Exactly solvable pieces for the spin-1/2 Heisenberg model on a bond-depleted body-centred cubic lattice, J = (−1, 2/3, 1)

Spins 1/2 sit on an infinite body-centred cubic lattice with 1/4 of its bonds removed. Its 3D cell has four sites (A1 to A4), and A2(−1,0,1) is A2 shifted by (−1,0,1) cells. Each cell's twelve bonds form three symmetry classes:
class 1, J₁ = −1: A1–A2(−1,0,1), A1–A4, A2–A3, A3–A4(−1,0,−1) (making chains)
class 2, J₂ = 2/3: A1–A2(−1,0,0), A1–A4(0,−1,0), A2–A3(0,−1,0), A3–A4(−1,0,0) (making chains)
class 3, J₃ = 1: A1–A2, A1–A4(−1,−1,0), A2–A3(1,−1,0), A3–A4 (making chains)
H = Σ J Sᵢ·Sⱼ counts each bond once, with ħ = 1. Bound the ground-state energy per site, e.

Decimal bounds are rounded outwards (lower ones down, upper ones up). Gaps and percentages come from the printed numbers.

Let cₖ be the mean of ⟨S·S⟩ over class k. The classes have 1, 1 and 1 bonds per site, so e = −c₁ + (2/3)c₂ + c₃. An operator inequality on a small piece, averaged over its symmetry copies, constrains c₁, c₂ and c₃ in any state. Minimizing e under such constraints gives a lower bound. A piece's sites are numbered as listed, and a sum of spins shares its letter with its quantum number.

Single bonds allow −3/4 ≤ c₁, c₂, c₃ ≤ 1/4, so e ≥ −3/2, with the optimum c = (1/4, −3/4, −3/4).

Stars.
(a) On the three-arm star {A1, A2, A2(−1,0,0), A4(−1,−1,0)}, K = S₂+S₃+S₄ and T = S₁+K give S₁·K = (1/2)T(T+1) − (1/2)K(K+1) − 3/8, with minimum −5/4 at (K, T) = (3/2, 1) (next −3/4 at (1/2, 0), then 1/4 at (1/2, 1)). Its bonds 1–3 (class 2) and 1–2, 1–4 (class 3) give c₂ + 2c₃ ≥ −5/4, which the last optimum's −9/4 violates.
(b) On the four-arm star {A1, A2, A2(−1,0,0), A4(0,−1,0), A4(−1,−1,0)}, K = S₂+S₃+S₄+S₅ and T = S₁+K give S₁·K = (1/2)T(T+1) − (1/2)K(K+1) − 3/8, with minimum −3/2 at (K, T) = (2, 3/2) (next −1 at (1, 1/2), then 0 at (0, 1/2)). Its bonds 1–3, 1–4 (class 2) and 1–2, 1–5 (class 3) give 2c₂ + 2c₃ ≥ −3/2, which the last optimum's −3 violates.
By c₁ ≤ 1/4, (a) and (b), e = (−c₁) + (1/3)(c₂ + 2c₃) + (1/6)(2c₂ + 2c₃) ≥ −1/4 − 5/12 − 1/4 = −11/12, now at c = (1/4, −1/4, −1/2).

Complete multipartite pieces.
(c) On the complete bipartite graph of 2 + 4 sites {A1, A3(0,−1,0), A2, A2(−1,0,0), A4(0,−1,0), A4(−1,−1,0)}, K = S₁+S₂, L = S₃+S₄+S₅+S₆ and T = K+L give K·L = (1/2)T(T+1) − (1/2)L(L+1) − (1/2)K(K+1), with minimum −3 at (K, L, T) = (1, 2, 1) (next −2 at (1, 1, 0)). Its bonds 1–4, 1–5, 2–3, 2–6 (class 2) and 1–3, 1–6, 2–4, 2–5 (class 3) give 4c₂ + 4c₃ ≥ −3, which the last optimum's −3 just meets.
They gain nothing, as c = (1/4, −1/4, −1/2) still satisfies both inequalities kept for these pieces. The other is 2c₁ + 2c₃ ≥ −2, from equal weights on the square {A1, A3, A2, A4} (opposite corners first).

Trial states give upper bounds.
Put A2 and A3 down and A1 and A4 up, reversing with each step along the second or third axis. Then 0 of 4, 4 of 4 and 4 of 4 bonds are antiparallel, so c = (1/4, −1/4, −1/4) and e ≤ −2/3 < −0.6666.
On each antiparallel bond, with i up and j down, now apply exp(−2iθ SˣᵢSʸⱼ), and write s = sin θ, u = cos θ. These gates commute, and a partner of spin S shortens a site's mean spin by u^(2S). Summing 2S over a site's partners gives m = 4. With g = uᵐ⁻¹, a gated bond's ⟨S·S⟩ is multiplied by gᵢgⱼ + s(gᵢ + gⱼ), and any other's by u^(2S) for each partner that its ends don't share:
  c₁ = (1/4)u⁸
  c₂ = −(1/4)u⁶ − (1/2)su³
  c₃ = −(1/4)u⁶ − (1/2)su³
At s = 0.17, c ≈ (0.2223, −0.3103, −0.3103) and e ≤ −0.7394.

Each row keeps the pieces above it, except in the last column. Gaps run from the exact fractions above to the −0.7394 of the gated state, relative to its magnitude.
pieces added | inequalities kept for these pieces (the strongest for each left side) | e ≥ | gap | e ≥ from these and single bonds
single bonds | 6 | −1.5000 | 103% | −1.5000
stars | 16 | −0.9167 | 24% | −0.9167
complete multipartite pieces | 2 | −0.9167 | 24% | −1.0000
The last column also rests on:
  for complete multipartite pieces, e = (−c₁) + (1/3)c₃ + (1/6)(4c₂ + 4c₃) ≥ −1/4 − 1/4 − 1/2 = −1
Of the inequalities kept in all rows together, 14 aren't printed above, as no bound in the table needs them.

So −0.9167 ≤ e ≤ −0.7394. The gated state leaves slack 0.0277 in c₁ ≤ 1/4, 0.3191 in (a) and 0.2588 in (b). Multiplied by 1, 1/3 and 1/6, that is 16%, 60% and 24% of the gap of 0.1773. With e ≤ −0.7394, single bonds and the lettered inequalities force c₁ ≥ 0.072; c₃ ≤ 0.011.

Varying J₃ alone also uses:
  2c₃ ≥ −1, from equal weights on the two-arm star {A1, A2, A4(−1,−1,0)}
  2c₂ ≥ −1, from equal weights on the two-arm star {A1, A2(−1,0,0), A4(0,−1,0)}
The bound is then a broken line:
J₃ | optimal c | e ≥
0 to 2/3 | (1/4, −1/2, −1/4) | −7/12 − (1/4)J₃
2/3 to 2 | (1/4, −1/4, −1/2) | −5/12 − (1/2)J₃